An electron in a nanocrystal of cubic symmetry with 38 facets

In nm, the crystal is cut out by x ≤ 4, x + y + z ≤ 8 and 3x + y + z ≤ 14, with their images under every permutation and sign change of x, y and z. Bound the lowest eigenvalue λ of the continuum −∇² with hard walls, and the confinement energy 38.1λ/m meV for an effective mass of m = 0.25 electron masses.

Bounds are rounded outwards (lower ones down, upper ones up). Gaps, percentages and energies in meV come from the printed bounds.

facet | copies | corners | area | distance from (0, 0, 0) | copies×area/distance
x = 4 | 6 | (4, 0, −2), (4, 2, 0), (4, 0, 2), (4, −2, 0) | 8 | 4 | 12
x + y + z = 8 | 8 | (3, 3, 2), (2, 3, 3), (3, 2, 3) | √3/2 | 8√3/3 | 3/2
3x + y + z = 14 | 24 | (4, 2, 0), (7/2, 7/2, 0), (3, 3, 2), (3, 2, 3), (7/2, 0, 7/2), (4, 0, 2) | 5√11/2 | 14√11/11 | 330/7

The volume is 64 + 32/3 + 280 = 1064/3, and a ball of that volume has a lower level (Faber–Krahn), so λ ≥ 0.5118. A trial state that is constant on scaled copies of the surface gives λ ≤ π²Σ(area/distance)/(3×volume) ≈ π²×60.643/(3×354.67), at most 0.5626.

The section at height z or −z has the area S = 60 − 4z − z² for 0 ≤ z ≤ 2, 184/3 − 16z/3 − 2z²/3 for 2 ≤ z ≤ 3, −392/3 + 392z/3 − 74z²/3 for 3 ≤ z ≤ 7/2 and 392 − 168z + 18z² for 7/2 ≤ z ≤ 4. By Faber–Krahn in the plane it costs at least V = (2.4048255…)²π/S, so the lowest level of −f″ + Vf is a lower bound. With each slab's least V, integrate −f″ + Vf = 0.493f downwards from f(4) = 0:

down to z | largest S | V ≥ | −f′/f
3.75 | 15.13 | 1.20 | 4.06
3.5 | 24.50 | 0.741 | 2.05
3.25 | 33.458 | 0.543 | 1.36
3 | 39.33 | 0.461 | 1.01
2.75 | 41.63 | 0.436 | 0.796
2.5 | 43.83 | 0.414 | 0.647
2.25 | 45.96 | 0.395 | 0.536
2 | 48.00 | 0.378 | 0.447
1.75 | 49.94 | 0.363 | 0.372
1.5 | 51.75 | 0.351 | 0.308
1.25 | 53.44 | 0.339 | 0.250
1 | 55.00 | 0.330 | 0.197
0.75 | 56.44 | 0.321 | 0.147
0.5 | 57.75 | 0.314 | 0.098
0.25 | 58.94 | 0.308 | 0.050
0 | 60.00 | 0.302 | 0.0023

With no node and f still growing at the middle, λ ≥ 0.493. Among states even under x → −x, y → −y and z → −z, Liu's Crouzeix–Raviart bound (9292 faces) puts the first two levels above 0.500 and 1.56. Given the second, Lehmann–Goerisch turns each Ritz upper bound into a lower one, here with polynomials on 88 tetrahedra:

degree | functions | lower | upper | gap/upper | time
2 | 133 | 0.5213 | 0.5284 | 1.3% | 20 ms
3 | 430 | 0.52356 | 0.52410 | 0.10% | 50 ms
4 | 998 | 0.52372 | 0.52388 | 0.031% | 0.1 s
6 | 3299 | 0.523783 | 0.523811 | 0.0053% | 0.6 s

With 0.523783 ≤ λ ≤ 0.523811, the energy is 79.8245 to 79.8288 meV, of which Faber–Krahn proves 98% and the slices 94%. The lowest level that is odd under x → −x lies in [1.06785, 1.06832], by the same method, so it is 82.911 to 82.988 meV higher.